Shifting the density of four strictly correlated dipoles on 7 sites of a Lieb lattice

A finite lattice model has four dipoles, at most one per site. The sites are A (0,0), B (1,0), C (0,1), D (2,1), E (0,2), F (1,2), G (2,2):

  A B
  C   D
  E F G

The dipolar pair energy 200/r³ is rounded to w = 200, 71, 25, 18, 9 at squared distances r² = 1, 2, 4, 5, 8. For 0 ≤ x ≤ 0.7 the mean occupations are ρ = A 0.4, B 0.3 + x, C 1 − x, D 0.9 − x, E 0.6, F 0.7, G 0.1 + x. A plan is a mixture of configurations (lists of occupied sites) with these means, and V(x) is the least mean repulsion of any plan.

The pair energies are
    B   C  D   E   F   G
A 200 200 18  25  18   9
B      71 71  18  25  18
C         25 200  71  18
D             18  71 200
E                200  25
F                    200

Lower bounds. For a potential u on the sites, let c be the least of repulsion minus summed u over the 35 configurations. Averaging over a plan gives V(x) ≥ c + Σ u_i ρ_i(x), a line of slope u_B + u_G − u_C − u_D. Each u below is optimal at the stated x, and a configuration that attains c is in brackets.
1. At x = 0, u = (69, 0, 304, 136, 251, 182, 83) has c = 403 − 691 = −288 (ACDF) and Σuρ = 740.3 − 357x, so V ≥ 452.3 − 357x.
2. At x = 0.7, u = (67, 120, 0, 120, 83, 258, 203) has c = 295 − 473 = −178 (ABEG) and Σuρ = 421.5 + 203x, so V ≥ 243.5 + 203x.
3. Lines 1 and 2 cross at x ≈ 0.37, where u = (69, 0, 124, 0, 71, 124, 69) has c = 295 − 209 = 86 (ABEG) and Σuρ = 287.9 − 55x, so V ≥ 373.9 − 55x.
4. Lines 1 and 3 cross at x ≈ 0.26, where u = (69, 0, 304, 136, 251, 304, 205) has c = 403 − 813 = −410 (ACDF) and Σuρ = 837.9 − 235x, so V ≥ 427.9 − 235x.
5. Lines 2 and 3 cross at x ≈ 0.51, where u = (69, 122, 124, 0, 193, 246, 69) has c = 295 − 453 = −158 (ABEG) and Σuρ = 483.1 + 67x, so V ≥ 325.1 + 67x.

Upper bounds. At both ends, and wherever the highest line changes, a plan attains it:
x = 0: 0.4 ACDF + 0.3 CDEF + 0.2 BCDE + 0.1 BCEG costs 0.4·403 + 0.3·585 + 0.2·403 + 0.1·350 = 452.3.
Lines 1 and 4, x = 24.4/122 = 0.2: 0.3 BCEG + 0.2 ACDF + 0.2 ADEF + 0.2 BCDF + 0.1 CDEF costs 0.3·350 + 0.2·403 + 0.2·350 + 0.2·334 + 0.1·585 = 380.9.
Lines 4 and 3, x = 54/180 = 0.3: 0.3 ADEF + 0.3 BCEG + 0.2 BCDF + 0.1 ACDF + 0.1 BCFG costs 0.3·350 + 0.3·350 + 0.2·334 + 0.1·403 + 0.1·403 = 357.4.
Lines 3 and 5, x = 48.8/122 = 0.4: 0.3 ADEF + 0.2 BCDF + 0.2 BCEG + 0.2 BCFG + 0.1 ABEG costs 0.3·350 + 0.2·334 + 0.2·350 + 0.2·403 + 0.1·295 = 351.9.
Lines 5 and 2, x = 81.6/136 = 0.6: 0.4 BCFG + 0.3 ABEG + 0.2 BDEF + 0.1 ADEF costs 0.4·403 + 0.3·295 + 0.2·403 + 0.1·350 = 365.3.
x = 0.7: 0.3 ABEG + 0.3 BCFG + 0.2 BDEF + 0.1 ABFG + 0.1 BEFG costs 0.3·295 + 0.3·403 + 0.2·403 + 0.1·470 + 0.1·486 = 385.6.
Mixing neighbouring plans attains it in between, so V is exact throughout. Its greatest sag below its end-to-end chord is 66.31, and relative to that the largest gap was 52% with 2 lines and 19% with 3 or 4.

At a kink two potentials are optimal, so their difference stops a combination of counts n from fluctuating:
x | slope | in every optimal plan
0.2 | −357 → −235 | n(FG) = 1
0.3 | −235 → −55 | 45n(AB) + 11n(DG) = 56
0.4 | −55 → 67 | n(BEF) = 2
0.6 | 67 → 203 | 68n(G) + 61n(D) + 7n(F) − 54n(E) − 61n(C) = 14, and also n(CE) = 1
For any bias b between −235 and −55, V(x) − bx is least at x = 0.3.